When does the finite-range well r²(1 − r³) first bind in the s wave? Pointwise and averaged bounds

Take H = −∇² − g v(r) (ħ = 1, mass ½) in the continuum in three dimensions, with v(r) = r²(1 − r³) for r < 1 and v = 0 beyond. Bound states with ℓ = 0 appear at g = g₁, g₂, …. Write the radial function at zero energy as f, and bound g₁ by iterating from f₀ = 1. Compare the start 1 − r²/3, and the case of ℓ = 1.

Bounds are rounded outwards (lower ones down, upper ones up), and Temple's parameter ρ is rounded down. Errors and gaps come from the printed numbers.

Let h = Gf be the bounded solution of −h″ − 2h′/r = v f on r ≤ 1 with h′(1) = −h(1), which joins on to the radial function 1/r outside. G has a positive kernel and eigenvalues 1/gⱼ, so g₁ lies between the extremes of f/Gf for any positive f (Collatz–Wielandt). Put fₙ₊₁ = Gfₙ.

v f₀ = r² − r⁵
f₁ = 3/28 − r⁴/20 + r⁷/56
f₀/f₁ has its minimum 1/(3/28) = 28/3 ≈ 9.3333 at r = 0, and has its maximum 1/(3/40) = 40/3 ≈ 13.333 at r = 1. Indeed f₀ − (28/3)f₁ = r⁴(14 − 5r³)/30 ≥ 0.
v f₁ = 3r²/28 − 3r⁵/28 − r⁶/20 + 19r⁹/280 − r¹²/56
f₂ = 873/86240 − 3r⁴/560 + 3r⁷/1568 + r⁸/1440 − 19r¹¹/36960 + r¹⁴/11760
f₁/f₂ has its minimum (3/28)/(873/86240) = 3080/291 ≈ 10.584 at r = 0, and has its maximum (3/40)/(1/144) = 54/5 = 10.8 at r = 1.
v f₂ = 873r²/86240 − 873r⁵/86240 − 3r⁶/560 + 57r⁹/7840 + r¹⁰/1440 − 3r¹²/1568 − 67r¹³/55440 + 31r¹⁶/51744 − r¹⁹/11760
f₃ = 308311/325987200 − 873r⁴/1724800 + 873r⁷/4829440 + r⁸/13440 − 19r¹¹/344960 − r¹²/224640 + r¹⁴/109760 + 67r¹⁵/13305600 − 31r¹⁸/17696448 + r²¹/5433120
f₂/f₃ has its minimum (873/86240)/(308311/325987200) = 3299940/308311 ≈ 10.703 at r = 0, and has its maximum (1/144)/(8449/13041600) = 271700/25347 ≈ 10.719 at r = 1.

G is symmetric, so aᵢ₊ⱼ = ∫₀¹ r² v fᵢ fⱼ dr depends only on i + j, and each aₖ/aₖ₊₁ is a Rayleigh quotient above g₁.
a₀ = 1/5 − 1/8 = 3/40 = 0.075
a₁ = 3/140 − 3/224 − 1/180 + 19/3360 − 1/840 = 1/144 ≈ 0.006944444, a₀/a₁ = 54/5 = 10.8
a₂ = 8449/13041600 ≈ 0.0006478500, a₁/a₂ = 271700/25347 ≈ 10.71922
a₃ ≈ 0.00006046690, a₂/a₃ ≈ 10.71413
a₄ ≈ 5.643849×10⁻⁶, a₃/a₄ ≈ 10.71377

Temple's inequality needs a number ρ ≤ g₂. Here Tr G = ∫₀¹ r v dr = 3/28 ≈ 0.10714, so g₁ ≤ a₁/a₂ ≤ 10.72 gives g₂ ≥ 1/(3/28 − 1/10.72) ≥ 72.1. With ρ = 72.1, g₁ ≥ (ρaₖ₊₁ − aₖ)/(ρaₖ₊₂ − aₖ₊₁) if the numerator is positive, and k = 0 gives about 0.425694/0.0397655. The row for fₙ gives the extremes of fₙ₋₁/fₙ, and then Temple's lower and Rayleigh's upper bound from the unrounded moments up to a₂ₙ, each pair with its relative gap.

iterate | least ratio | greatest | gap/g₁ | Temple | Rayleigh | gap/g₁
f₁ | 9.3 | 13.4 | 38% | 10.7051 | 10.7193 | 0.13%
f₂ | 10.58 | 10.800 | 2.1% | 10.713706 | 10.713769 | 0.00059%
f₃ | 10.703 | 10.7193 | 0.15% | 10.71374096 | 10.71374129 | 3.1×10⁻⁶%

A validated node count gives 10.71374113 < g₁ < 10.71374115, and g₂ ≈ 146.8. Measured from the middle of that interval, the last step divided the least ratio's error by 12 and Rayleigh's by 190. Knowing g₂ ≥ 146 would raise Temple's bound at f₂ to 10.71374061, and cut its error from 0.00033% to 4.9×10⁻⁶%.

Starting instead from f₀ = 1 − r²/3:
v f₀ = r² − r⁴/3 − r⁵ + r⁷/3
f₁ = 67/756 − r⁴/20 + r⁶/126 + r⁷/56 − r⁹/270
f₀/f₁ has an interior minimum just above 10.59 at r ≈ 0.65, and has its maximum 1/(67/756) = 756/67 ≈ 11.284 at r = 0.
v f₁ = 67r²/756 − 67r⁵/756 − r⁶/20 + r⁸/126 + 19r⁹/280 − 11r¹¹/945 − r¹²/56 + r¹⁴/270
f₂ = 927/112112 − 67r⁴/15120 + 67r⁷/42336 + r⁸/1440 − r¹⁰/13860 − 19r¹¹/36960 + 11r¹³/171990 + r¹⁴/11760 − r¹⁶/73440
f₁/f₂ has an interior minimum just above 10.7094 at r ≈ 0.61, and has its maximum (17/280)/(9341/1649340) = 200277/18682 ≈ 10.720 at r = 1.
a₀ = 1/5 − 2/21 − 1/8 + 1/81 + 1/15 − 1/108 = 1123/22680 ≈ 0.04951499
a₁ = 1882571/407386980 ≈ 0.004621088, a₀/a₁ ≈ 10.71501
a₂ ≈ 0.0004313220, a₁/a₂ ≈ 10.71378
So a₁/a₂ gives g₁ ≤ 10.713777, an error of 0.00033% instead of 0.052%, and f₁/f₂ lies between 10.7094 and 10.7204, a gap of 0.10% instead of 2.1%.

For ℓ = 1, the radial function is r f, −h″ − 4h′/r = v f with h′(1) = −3h(1), and aᵢ₊ⱼ = ∫₀¹ r⁴ v fᵢ fⱼ dr. From f₀ = 1:
v f₀ = r² − r⁵
f₁ = 1/28 − r⁴/28 + r⁷/70
f₀/f₁ has its minimum 1/(1/28) = 28 at r = 0, and has its maximum 1/(1/70) = 70 at r = 1. Indeed f₀ − 28f₁ = r⁴(5 − 2r³)/5 ≥ 0.
v f₁ = r²/28 − r⁵/28 − r⁶/28 + r⁹/20 − r¹²/70
f₂ = 83/86240 − r⁴/784 + r⁷/1960 + r⁸/2464 − r¹¹/3080 + r¹⁴/16660
f₁/f₂ has its minimum (1/28)/(83/86240) = 3080/83 ≈ 37.108 at r = 0, and has its maximum (1/70)/(31/91630) = 1309/31 ≈ 42.226 at r = 1.
a₀ = 1/7 − 1/10 = 3/70 ≈ 0.04285714
a₁ = 1/196 − 1/280 − 1/308 + 1/280 − 1/1190 = 93/91630 ≈ 0.001014951, a₀/a₁ = 1309/31 ≈ 42.22581
a₂ = 1289/51312800 ≈ 0.00002512044, a₁/a₂ = 52080/1289 ≈ 40.40341
a₃ ≈ 6.2592290×10⁻⁷, a₂/a₃ ≈ 40.13344
a₄ ≈ 1.5614146×10⁻⁸, a₃/a₄ ≈ 40.08691
Tr G = 1/28 ≈ 0.035714 and g₁ ≤ a₁/a₂ ≤ 40.41 allow ρ = 91.1. Temple's quotient at f₂ is about 0.0000319011/(7.96526×10⁻⁷), so the moments give 40.050 ≤ g₁ ≤ 40.087, while f₁/f₂ lies between 37.1 and 42.3. These gaps are 0.092% and 13% of the node count's g₁ ≈ 40.08.